Self-gravitating matter in 3D: 7 spin-polarized fermions

In the 3D continuum, with ħ = G = m = 1, 7 spin-polarized fermions have H = Σ pᵢ²/2 − Σ 1/rᵢⱼ, with 21 pairs. Bound the lowest energy E at zero total momentum.

Final and intermediate bounds are rounded outwards (lower ones down, upper ones up). Gaps come from the printed bounds.

1. Pairs. Since Σ pᵢ² = Σ (pᵢ − pⱼ)²/7, H is 2/7 of a sum over pairs of −∇² − 7/(2r), whose lowest even and odd levels are −49/16 and −49/64. Ignoring the Pauli principle, E ≥ −6·(49/16) = −18.375.
But all pairs are odd in space, and E ≥ −(2/7)(21·(49/64)) = −147/32 ≥ −4.594.

2. Each particle as a nucleus. Following Lévy-Leblond, H = Σᵢ Σⱼ (pⱼ²/12 − 1/(2rᵢⱼ)) over j ≠ i. For each i the other 6 are independent fermions with levels −3/(4n²), where n = 1, 2, 3, … has 1, 4, 9, … orbitals.
For seven choices of i they fill the shells as 1, 4, 1, and Σ 1/n² = 1 + 4/4 + 1/9 = 19/9.
So E ≥ −(3/4)·(7·(19/9)) = −133/12 ≥ −11.084.

3. A determinant. Fill the unit oscillator's orbitals, labelled by Cartesian quanta: (0,0,0) (1,0,0) (0,1,0) (0,0,1) (2,0,0) (0,2,0) (0,0,2) for all spins parallel. The pair distribution follows from the form factors ⟨a|e^(ik·r)|b⟩, quoted without e^(−x/2), where x = k²/2. Each mode contributes the Laguerre polynomial Lₙ(y) on the diagonal, and the squared modulus (m!/n!)y^(n−m)[Lₘ^(n−m)(y)]² between m < n quanta, with y half the square of that component of k.
Averaged over directions, the square of the diagonal form factors' sum is 49 − 42x + 13.2x² − 1.8x³ + 41x⁴/420.
Exchange removes the sum of all squared moduli, 7 + 2.2x² − 9x³/35 + 41x⁴/420.
Halving the rest, Σ⟨e^(ik·rᵢⱼ)⟩ = (21 − 21x + 11x²/2 − 27x³/35)e^(−x). By Fourier transformation, xʲe^(−x) adds to ⟨rˢ⟩ the Gaussian's value times (−s/2)(1 − s/2)…(j − 1 − s/2).
In Σ⟨1/rᵢⱼ⟩ the powers of x count as 1, 1/2, 3/4, 15/8 times √(2/π), which gives (21 − 21/2 + 33/8 − 81/56)·√(2/π) ≥ 10.514.
No particle can lose a quantum, so the centre of mass is in its ground state, and the relative motion has the oscillator energy 9 + 9 = 18, half of it kinetic.
The best dilation gives E ≤ −10.514²/36 ≤ −3.070. Jensen's inequality with Σ⟨rᵢⱼ²⟩ = 126 would have given only −21³/(126·36) ≤ −2.041.

Result: −4.594 ≤ E ≤ −3.070. Relative to the trial state's total binding, 3.070, the gaps are 499% (pairs), 49.6% (even and odd pairs) and 261% (Lévy-Leblond). As bosons in one Gaussian, the 7 would reach −(21·√(2/π))²/18 ≤ −15.597, so the Pauli principle costs at least 11.003.

Second case. With ħ = G = m = 1, 7 fermions (6 up, 1 down) have H = Σ pᵢ²/2 − Σ 1/rᵢⱼ, with 21 pairs.

1. Pairs. Since Σ pᵢ² = Σ (pᵢ − pⱼ)²/7, H is 2/7 of a sum over pairs of −∇² − 7/(2r), whose lowest even and odd levels are −49/16 and −49/64. Ignoring the Pauli principle, E ≥ −6·(49/16) = −147/8 ≥ −18.38.
The swaps of internal states sum to at least the total content (column − row) of the Young diagram with rows 6, 1, which is 15 − 1 = 14. So on average at least 35/2 pairs are odd in space, and E ≥ −(2/7)((7/2)(49/16) + (35/2)(49/64)) = −441/64 ≥ −6.90.

2. Each particle as a nucleus. Following Lévy-Leblond, H = Σᵢ Σⱼ (pⱼ²/12 − 1/(2rᵢⱼ)) over j ≠ i. For each i the other 6 are independent fermions with levels −3/(4n²), where n = 1, 2, 3, … has 1, 4, 9, … orbitals.
For six choices of i they fill the shells as 2, 4, and Σ 1/n² = 2 + 4/4 = 3.
For one choice of i they fill the shells as 1, 4, 1, and Σ 1/n² = 1 + 4/4 + 1/9 = 19/9.
So E ≥ −(3/4)·(6·3 + 19/9) = −181/12 ≥ −15.09.

3. A determinant. Fill the unit oscillator's orbitals, labelled by Cartesian quanta: (0,0,0) (1,0,0) (0,1,0) (0,0,1) (2,0,0) (0,2,0) for spin up; (0,0,0) for spin down.
Averaged over directions, the square of the diagonal form factors' sum is 49 − 98x/3 + 8.6x² − 38x³/35 + 19x⁴/315.
Exchange removes the sum of all squared moduli, 6 + 1.8x² − 6x³/35 + 19x⁴/315 (spin up) and 1 (spin down).
Halving the rest, Σ⟨e^(ik·rᵢⱼ)⟩ = (21 − 49x/3 + 3.4x² − 16x³/35)e^(−x).
In Σ⟨1/rᵢⱼ⟩ the powers of x count as 1, 1/2, 3/4, 15/8 times √(2/π), which gives (21 − 49/6 + 2.55 − 6/7)·√(2/π) ≥ 11.590.
No particle can lose a quantum, so the centre of mass is in its ground state, and the relative motion has the oscillator energy 7 + 9 = 16, half of it kinetic.
The best dilation gives E ≤ −11.590²/32 ≤ −4.19. Jensen's inequality with Σ⟨rᵢⱼ²⟩ = 112 would have given only −21³/(112·32) ≤ −2.58.

Result: −6.90 ≤ E ≤ −4.19. Relative to the trial state's total binding, 4.19, the gaps are 339% (pairs), 64.7% (even and odd pairs) and 260% (Lévy-Leblond). As bosons in one Gaussian, the 7 would reach −(21·√(2/π))²/18 ≤ −15.59, so the Pauli principle costs at least 8.69.

Third case. With ħ = G = m = 1, 7 fermions (5 up, 2 down) have H = Σ pᵢ²/2 − Σ 1/rᵢⱼ, with 21 pairs.

1. Pairs. Since Σ pᵢ² = Σ (pᵢ − pⱼ)²/7, H is 2/7 of a sum over pairs of −∇² − 7/(2r), whose lowest even and odd levels are −49/16 and −49/64. Ignoring the Pauli principle, E ≥ −6·(49/16) = −147/8 ≥ −18.38.
The swaps of internal states sum to at least the total content (column − row) of the Young diagram with rows 5, 2, which is 10 − 1 = 9. So on average at least 15 pairs are odd in space, and E ≥ −(2/7)(6·(49/16) + 15·(49/64)) = −273/32 ≥ −8.54.

2. Each particle as a nucleus. Following Lévy-Leblond, H = Σᵢ Σⱼ (pⱼ²/12 − 1/(2rᵢⱼ)) over j ≠ i. For each i the other 6 are independent fermions with levels −3/(4n²), where n = 1, 2, 3, … has 1, 4, 9, … orbitals.
For seven choices of i they fill the shells as 2, 4, and Σ 1/n² = 2 + 4/4 = 3.
So E ≥ −(3/4)·(7·3) = −15.75.

3. A determinant. Fill the unit oscillator's orbitals, labelled by Cartesian quanta: (0,0,0) (1,0,0) (0,1,0) (0,0,1) (2,0,0) for spin up; (0,0,0) (1,0,0) for spin down. The squared form factors between different orbitals average to x/3 for (0,0,0)(1,0,0), (0,0,0)(0,1,0), (0,0,0)(0,0,1); x²/10 for (0,0,0)(2,0,0); x²/15 for (1,0,0)(0,1,0), (1,0,0)(0,0,1), (0,1,0)(0,0,1); 2x/3 − 0.4x² + x³/14 for (1,0,0)(2,0,0); x³/70 for (0,1,0)(2,0,0), (0,0,1)(2,0,0).
Averaged over directions, the square of the diagonal form factors' sum is 49 − 28x + 6.2x² − 22x³/35 + x⁴/36.
Exchange removes the sum of all squared moduli, 5 + 1.4x² − 3x³/35 + x⁴/36 (spin up) and 2 + x²/5 (spin down).
Halving the rest, Σ⟨e^(ik·rᵢⱼ)⟩ = (21 − 14x + 2.3x² − 19x³/70)e^(−x).
In Σ⟨1/rᵢⱼ⟩ the powers of x count as 1, 1/2, 3/4, 15/8 times √(2/π), which gives (21 − 7 + 1.725 − 57/112)·√(2/π) ≥ 12.140.
No particle can lose a quantum, so the centre of mass is in its ground state, and the relative motion has the oscillator energy 6 + 9 = 15, half of it kinetic.
The best dilation gives E ≤ −12.140²/30 ≤ −4.91. Jensen's inequality with Σ⟨rᵢⱼ²⟩ = 105 would have given only −21³/(105·30) = −2.94.

Result: −8.54 ≤ E ≤ −4.91. Relative to the trial state's total binding, 4.91, the gaps are 274% (pairs), 73.9% (even and odd pairs) and 221% (Lévy-Leblond). As bosons in one Gaussian, the 7 would reach −(21·√(2/π))²/18 ≤ −15.59, so the Pauli principle costs at least 7.05.